Rabi model with a Stark term and a Kerr term: fifth level of a sector

A doublet (σz = ±1, σ₊ = σ₋† = |↑⟩⟨↓|) couples to an untruncated oscillator a. In units of a's quantum,
H = a†a + 0.5σz − 0.1σz a†a + 0.1a†²a² + 0.4(a + a†)(σ₊ + σ₋).
Enclose the fifth-lowest eigenvalue E among the states that H connects to |0,↓⟩ (no quanta).

Bounds are rounded outwards (lower ones down, upper ones up). Gaps and percentage errors come from the printed numbers.

aσ₊ annihilates |0,↓⟩, and a†σ₊ and a†σ₋ alternately generate |0,↓⟩, |1,↑⟩, |2,↓⟩, |3,↑⟩, |4,↓⟩, …. In this chain d(n) = ⟨n|H|n⟩ and β(n) = ⟨n−1|H|n⟩², counting sites from 0.
|2j,↓⟩: d(2j) = 2j − 0.5 + 0.1(2j) + 0.1(2j)(2j−1) = 0.4j² + 2j − 0.5, β(2j) = 0.16(2j).
|2j+1,↑⟩: d(2j+1) = (2j+1) + 0.5 − 0.1(2j+1) + 0.1(2j+1)(2j) = 0.4j² + 2j + 1.4, β(2j+1) = 0.16(2j+1).
Thus d = −0.5, 1.4, 1.9, 3.8, 5.1, 7, 9.1, 11, … and β = 0, 0.16, 0.32, 0.48, 0.64, 0.8, 0.96, 1.12, ….

For any weight q > 0, a link can lower the energy by at most qψ(n)² + (β/q)ψ(n−1)², by a completed square. So H ≥ diag R, with R(n) = d(n) − q(n) − β(n+1)/q(n+1) and q(0) = 0. For the tail, q(2j) = 0.5(2j) and q(2j+1) = 0.25(2j+1) give
R(2j) = 0.4j² + 2j − 0.5 − 0.5(2j) − 0.64 = 0.4j² + j − 1.14,
R(2j+1) = 0.4j² + 2j + 1.4 − 0.25(2j+1) − 0.32 = 0.4j² + 1.5j + 0.83.
Beyond site 7, R(n) ≥ R(8) = 9.26 ≥ x = 5.139, so there the pivots of H − x, eliminated inwards by p(n) = d(n) − x − β(n+1)/p(n+1), are at least q(n). From q(8) = 4, rounding down:
p(7): 5.861 − 1.28/4 → 5.541
p(6): 3.961 − 1.12/5.541 → 3.758
p(5): 1.861 − 0.96/3.758 → 1.605
p(4): −0.039 − 0.8/1.605 → −0.538
p(3): −1.339 + 0.64/0.538 → −0.15
p(2): −3.239 + 0.48/0.15 → −0.039
p(1): −3.739 + 0.32/0.039 → 4.466
p(0): −5.639 − 0.16/4.466 → −5.675
With four negative pivots, Sylvester's law of inertia allows at most four levels below x, so E ≥ 5.139.

Cutting the chain after site 7 can only raise each level (Ritz). At x = 5.141, rounding up:
p(7): 5.859 → 5.859
p(6): 3.959 − 1.12/5.859 → 3.768
p(5): 1.859 − 0.96/3.768 → 1.605
p(4): −0.041 − 0.8/1.605 → −0.539
p(3): −1.341 + 0.64/0.539 → −0.153
p(2): −3.241 + 0.48/0.153 → −0.103
p(1): −3.741 + 0.32/0.103 → −0.634
p(0): −5.641 + 0.16/0.634 → −5.388
Five are negative, so E < 5.141.

Likewise, with more digits and enough sites to converge, for levels 1 to 6:
level | uncoupled | lower | upper
1 | −0.5 | −0.5865 | −0.5864
2 | 1.4 | 1.0344 | 1.0345
3 | 1.9 | 2.0881 | 2.0882
4 | 3.8 | 3.5987 | 3.5988
5 | 5.1 | 5.1401 | 5.1402
6 | 7 | 6.9633 | 6.9634
Levels 2 and 3 stay at least 1.05 apart.

Levels 4 to 6 have the mean spacing D ≈ 1.68. Each row is a separate certificate, whose pivots keep more digits than the worked ones.
last site kept | lower (pivots) | upper (chain cut there) | gap/D | time
4 | 5.04 | 5.51 | 0.28 | 3 ms
5 | 5.128 | 5.181 | 0.032 | 3 ms
6 | 5.1342 | 5.1424 | 0.0049 | 4 ms
7 | 5.14012 | 5.14026 | 8.3e-5 | 3 ms
8 | 5.1401905 | 5.1401952 | 2.8e-6 | 3 ms
9 | 5.140194193 | 5.140194223 | 1.8e-8 | 5 ms

The uncertified eigenvector's largest weights are 55% on |4,↓⟩, 25% on |3,↑⟩ and 17% on |5,↑⟩, with ⟨a†a⟩ ≈ 3.92 and ⟨σz⟩ ≈ −0.154. Second-order perturbation theory about site 4 gives 5.1 + 0.64/1.3 − 0.8/1.9 ≈ 5.171, which is too high by 1.8% of D.